Moments of a positive wave function for a hindered plane rotor

(a) A plane rotor has H = −d²/dθ² + V with V = cos 2θ, on 2π-periodic functions and in units of its rotational constant. E₀ is its lowest energy. Enclose E₀ by the method of Handy and Bessis, with no trial state.
(b) As in (a), with V = 8 cos 2θ.

Bounds are rounded outwards (lower ones down, upper ones up). Gaps and percentages come from the rounded numbers as printed.

(a) The ground state has no node, so work among states even in θ. With c = cos θ ∈ [−1, 1], V = 2c² − 1.

The lowest eigenfunction ψ is positive, so μₙ = (c²ⁿ, ψ) are moments of a positive measure; set μ₀ = 1. Moving H onto the test function gives Eμₙ = (Hc²ⁿ, ψ), which fixes each next moment.

Eμ₀ = 2μ₁ − μ₀ gives μ₁ = (E + 1)/2. As c² ≥ 0, μ₁ ≥ 0, that is E ≥ −1. As 1 − c² ≥ 0, μ₀ − μ₁ ≥ 0, that is E ≤ 1.

Eμ₁ = −2μ₀ + 3μ₁ + 2μ₂ gives μ₂ = (E² − 2E + 1)/4. As c²(1 − c²) ≥ 0, μ₁ − μ₂ ≥ 0, that is −E² + 4E + 1 ≥ 0. Its real zeros are near −0.2361 and 4.24. It is negative on [−1, −0.24], so E₀ > −0.24. By Cauchy–Schwarz, μ₀μ₂ − μ₁² ≥ 0, that is E ≤ 0.

Eμ₂ = −12μ₁ + 15μ₂ + 2μ₃ gives μ₃ = (E³ − 17E² + 55E + 9)/8. By Cauchy–Schwarz with weight c², μ₁μ₃ − μ₂² ≥ 0, that is −3E³ + 8E² + 17E + 2 ≥ 0. Its real zeros are near −1.30, −0.125394 and 4.09. It is negative on [−0.24, −0.1254], so E₀ > −0.1254. By Cauchy–Schwarz with weight 1 − c², (μ₀ − μ₁)(μ₂ − μ₃) − (μ₁ − μ₂)² ≥ 0, that is −3E³ + 16E² − 15E − 2 ≥ 0. Its real zeros are near −0.118121, 1.39 and 4.06. It is negative on [−0.1181, 0], so E₀ < −0.1181.

Eμ₃ = −30μ₂ + 35μ₃ + 2μ₄ gives μ₄ = (E⁴ − 52E³ + 710E² − 2036E − 255)/16. By Cauchy–Schwarz with weight c² − c⁴, (μ₁ − μ₂)(μ₃ − μ₄) − (μ₂ − μ₃)² ≥ 0, that is −5E⁵ + 120E⁴ − 710E³ + 1088E² + 603E + 56 ≥ 0. Its real zeros are near −0.323, −0.121816, 4.10, 4.34 and 16.0. It is negative on [−0.1254, −0.1219], so E₀ > −0.1219. By Cauchy–Schwarz with weight c⁴, μ₂μ₄ − μ₃² ≥ 0, that is −5E⁵ + 104E⁴ − 414E³ + 452E² − 629E − 84 ≥ 0. Its real zeros are near −0.121683, 4.10 and 15.9. It is negative on [−0.1216, −0.1181], so E₀ < −0.1216.

So −0.12190 ≤ E₀ ≤ −0.12160, a gap of 0.034% of the zero-point energy (0.878). Numerically (uncertified) E₀ ≈ −0.121766. On the same scale the lower bounds −1.00000, −0.24000, −0.12540 and −0.12190 miss it by 100%, 13%, 0.41% and 0.015%, and the upper bounds 1.00000, 0.00000, −0.11810 and −0.12160 by 128%, 14%, 0.42% and 0.019%.

(b) With c = cos θ ∈ [−1, 1], V = 16c² − 8.

Eμ₀ = 16μ₁ − 8μ₀ gives μ₁ = (E + 8)/16. As c² ≥ 0, μ₁ ≥ 0, that is E ≥ −8. As 1 − c² ≥ 0, μ₀ − μ₁ ≥ 0, that is E ≤ 8.

Eμ₁ = −2μ₀ − 4μ₁ + 16μ₂ gives μ₂ = (E² + 12E + 64)/256. As c²(1 − c²) ≥ 0, μ₁ − μ₂ ≥ 0, that is −E² + 4E + 64 ≥ 0. Its real zeros are near −6.246 and 10.2. It is negative on [−8, −6.3], so E₀ > −6.3. By Cauchy–Schwarz, μ₀μ₂ − μ₁² ≥ 0, that is E ≤ 0.

Eμ₂ = −12μ₁ + 8μ₂ + 16μ₃ gives μ₃ = (E³ + 4E² + 160E + 1024)/4096. By Cauchy–Schwarz with weight c², μ₁μ₃ − μ₂² ≥ 0, that is −3E³ − 20E² + 192E + 1024 ≥ 0. Its real zeros are near −9.63, −4.6521 and 7.62. It is negative on [−6.3, −4.66], so E₀ > −4.66. By Cauchy–Schwarz with weight 1 − c², (μ₀ − μ₁)(μ₂ − μ₃) − (μ₁ − μ₂)² ≥ 0, that is −3E³ + 44E² − 64E − 1024 ≥ 0. Its real zero is near −3.7635. It is negative on [−3.76, 0], so E₀ < −3.76.

Eμ₃ = −30μ₂ + 28μ₃ + 16μ₄ gives μ₄ = (E⁴ − 24E³ + 528E² + 2304E + 2048)/65536. By Cauchy–Schwarz with weight c² − c⁴, (μ₁ − μ₂)(μ₃ − μ₄) − (μ₂ − μ₃)² ≥ 0, that is −5E⁵ + 120E⁴ − 80E³ − 11008E² + 18432E + 229376 ≥ 0. Its real zeros are near −7.46, −4.32131, 6.90, 12.9 and 16.0. It is negative on [−4.66, −4.322], so E₀ > −4.322. By Cauchy–Schwarz with weight c⁴, μ₂μ₄ − μ₃² ≥ 0, that is −5E⁵ − 8E⁴ + 944E³ + 7424E² − 38912E − 229376 ≥ 0. Its real zeros are near −4.21552, 6.35 and 14.7. It is negative on [−4.215, −3.76], so E₀ < −4.215.

Eμ₄ = −56μ₃ + 56μ₄ + 16μ₅ gives μ₅ = (E⁵ − 80E⁴ + 2768E³ − 23680E² + 16384E + 802816)/1048576. As c⁶(1 − c²)² ≥ 0, μ₃ − 2μ₄ + μ₅ ≥ 0, that is E⁵ − 112E⁴ + 3792E³ − 39552E² − 16384E + 999424 ≥ 0. Its real zeros are near −4.29528, 6.97, 17.1, 32.9 and 59.3. It is negative on [−4.322, −4.296], so E₀ > −4.296. As c⁴(1 − c²)³ ≥ 0, μ₂ − 3μ₃ + 3μ₄ − μ₅ ≥ 0, that is −E⁵ + 128E⁴ − 4688E³ + 50048E² + 20480E − 1228800 ≥ 0. Its real zeros are near −4.26258, 6.75, 16.2, 35.8 and 73.5. It is negative on [−4.262, −4.215], so E₀ < −4.262.

So −4.296 ≤ E₀ ≤ −4.262, a gap of 0.91% of the zero-point energy (3.72). Numerically (uncertified) E₀ ≈ −4.2805. On the same scale the lower bounds −8.000, −6.300, −4.660, −4.322 and −4.296 miss it by 100%, 54%, 10%, 1.1% and 0.42%, and the upper bounds 8.000, 0.000, −3.760, −4.215 and −4.262 by 330%, 115%, 14%, 1.8% and 0.50%.